A sum of squares for a compass model on an infinite decorated chain of three sites per cell

Each site has a spin ½ with Pauli matrices X, Y, Z, and a string is a product of these. H is the sum of h over all shifts of the site numbers by multiples of 3. Enclose the ground-state energy per cell, e₀, for
  (a) h = Z₁Z₂ + X₁X₅ + X₂X₃ + Y₂Y₅
  (b) h = 2Y₁Y₂ + 2X₁X₅ + Z₂Z₃ + 2X₂X₅

Bounds are rounded outwards (lower ones down, upper ones up). Unless stated otherwise, percentages come from the rounded numbers as printed.

(a) Giving each term its own lowest eigenvalue, e₀ ≥ −4. The aim is to write the energy as a constant plus squares A†A, whose means cannot be negative. H is unchanged by shifts. Average the ground state over them, and write ≃ between operators that then have equal means. In A†A, two strings with real coefficients leave a cross term only if they commute, and a relative factor i reverses that. Take
  A₁ = 4 + 10Y₂Y₅ + 3iY₂Z₄X₅ − 4iX₁Y₂Z₅ + iZ₁X₂Y₅ − 4iY₂Z₅X₆
    A₁†A₁ = 158 + 80Y₂Y₅ + 60Z₄Z₅ + 80X₁X₅ + 20Z₁Z₂ + 80X₅X₆ + 6Z₁Z₂Z₄Z₅ + 32X₁X₆ + 8Z₁Z₂X₅X₆ ≃ 158 + 80Y₂Y₅ + 80Z₁Z₂ + 80X₁X₅ + 80X₂X₃ + 6Z₁Z₂Z₄Z₅ + 32X₁X₆ + 8Z₁Z₂X₅X₆
  A₂ = 6 − 2iY₁Z₂X₅ + 4iX₁Z₄Y₅ − 3iZ₄Y₅X₆ − 6X₁X₆
    A₂†A₂ = 101 − 96X₁X₆ − 16Z₁Z₂Z₄Z₅ − 24Z₁Z₂X₅X₆
Let W = 3A₁†A₁ + A₂†A₂, and compare it with the energy term by term:
operator | coefficient in W | in 240h
Z₁Z₂ | 3·80 = 240 | 240
X₁X₅ | 3·80 = 240 | 240
X₂X₃ | 3·80 = 240 | 240
Y₂Y₅ | 3·80 = 240 | 240
Z₁Z₂Z₄Z₅ | 3·6 − 16 = 2 | 0
X₁X₆ | 3·32 − 96 = 0 | 0
Z₁Z₂X₅X₆ | 3·8 − 24 = 0 | 0
1 | 3·158 + 101 = 575 | 0
So 240h ≃ W − 575 − 2Z₁Z₂Z₄Z₅. As ⟨W⟩ ≥ 0 and no string's mean exceeds 1 in size, e₀ ≥ (−575 − 2)/240 = −577/240 ≥ −2.4042.

For an upper bound, start from the uniform mixture with X₂X₃ = X₁X₅ = X₅X₆ = X₄X₈ = −1, repeated every six sites. With c = cos θ and s = sin θ, U = exp(iθG/2) has U†PU = cP + i·sPG if P anticommutes with G. Apply U, with all its repeats, in turn for
  G = Z₁Y₂X₃, c₁ = 24/25, s₁ = 7/25
  G = Z₄Y₅X₆, c₂ = 24/25, s₂ = 7/25
  G = Y₅Z₈X₉, c₃ = 40/41, s₃ = −9/41
Only products of the fixed strings have nonzero means in the starting state, so ⟨Z₁Z₂⟩ = −s₁ = −7/25, ⟨X₁X₅⟩ = ⟨X₄X₈⟩ = −c₁c₂c₃ = −4608/5125, ⟨X₂X₃⟩ = −c₁c₃ = −192/205, ⟨Y₂Y₅⟩ = 0, ⟨Z₄Z₅⟩ = −s₂c₃ = −56/205, ⟨X₅X₆⟩ = −c₂c₃ = −192/205, ⟨Y₅Y₈⟩ = c₁s₃ = −216/1025. The terms of h and of its shift by 3 give e₀ ≤ [−7/25 − 4608/5125 − 192/205 − 56/205 − 4608/5125 − 192/205 − 216/1025]/2 ≤ −2.2176.

Hence −2.4042 ≤ e₀ ≤ −2.2176, a gap of 8.4% of the trial energy's depth below the spectrum's mean (at 0). A ring of 12 sites gives −2.292 (uncertified). Of the unrounded lower bound's slack in that ring, in shares rounded to add up, the squares in turn hold 87%, 6%, and the leftover terms 7%.

(b) Term by term, e₀ ≥ −7. Average as before. Take
  A₁ = 1 − X₁X₂
    A₁² = 2 − 2X₁X₂
  A₂ = 4 + 9X₁X₅ + 4iX₁Y₄Z₅ − 2iX₁Y₅Z₆ + 4X₁X₂
    A₂†A₂ = 133 + 72X₁X₅ + 32X₁X₂ + 72Y₄Y₅ + 36Z₅Z₆ + 72X₂X₅ ≃ 133 + 72X₁X₅ + 32X₁X₂ + 72Y₁Y₂ + 36Z₂Z₃ + 72X₂X₅
Let W = 16A₁² + A₂†A₂:
operator | in W | in 36h
Y₁Y₂ | 72 | 72
X₁X₅ | 72 | 72
Z₂Z₃ | 36 | 36
X₂X₅ | 72 | 72
X₁X₂ | 16·(−2) + 32 = 0 | 0
1 | 16·2 + 133 = 165 | 0
So 36h ≃ W − 165. As ⟨W⟩ ≥ 0, e₀ ≥ −55/12 ≥ −4.5834.

For an upper bound, take these blocks side by side (unnormalized, with Z = 1 on ↑), repeated every six sites:
  6|↑↑↑⟩ + 5|↑↑↓⟩ − 6|↑↓↑⟩ − 5|↑↓↓⟩ − 4|↓↑↑⟩ − 4|↓↑↓⟩ + 7|↓↓↑⟩ + 6|↓↓↓⟩ on sites 1, 2 and 5, with ⟨X₂⟩ = −226/239, ⟨Z₂⟩ = −53/239, ⟨X₅⟩ = 236/239, ⟨Y₅⟩ = 0, ⟨Z₅⟩ = 35/239, ⟨X₁X₅⟩ = −230/239, ⟨Y₁Y₂⟩ = −56/239, ⟨X₂X₅⟩ = −224/239
  |↑⟩ on site 3, with ⟨Z₃⟩ = 1
  |↑⟩ + |↓⟩ on site 4, with ⟨X₄⟩ = 1, ⟨Y₄⟩ = 0
  |↓⟩ on site 6, with ⟨Z₆⟩ = −1
A term's mean is the product of its parts' means in the blocks. The terms of h and of its shift by 3 give e₀ ≤ [2·(−56/239) + 2·(−230/239) − 53/239 + 2·(−224/239) + 2·(−226/239) + (35/239)·(−1) + 2·(236/239)·(−226/239)]/2 ≤ −4.1973.

Hence −4.5834 ≤ e₀ ≤ −4.1973, a gap of 9.2% of the trial energy's depth below the spectrum's mean (at 0). A ring of 12 sites gives −4.356. The squares hold 6%, 94%.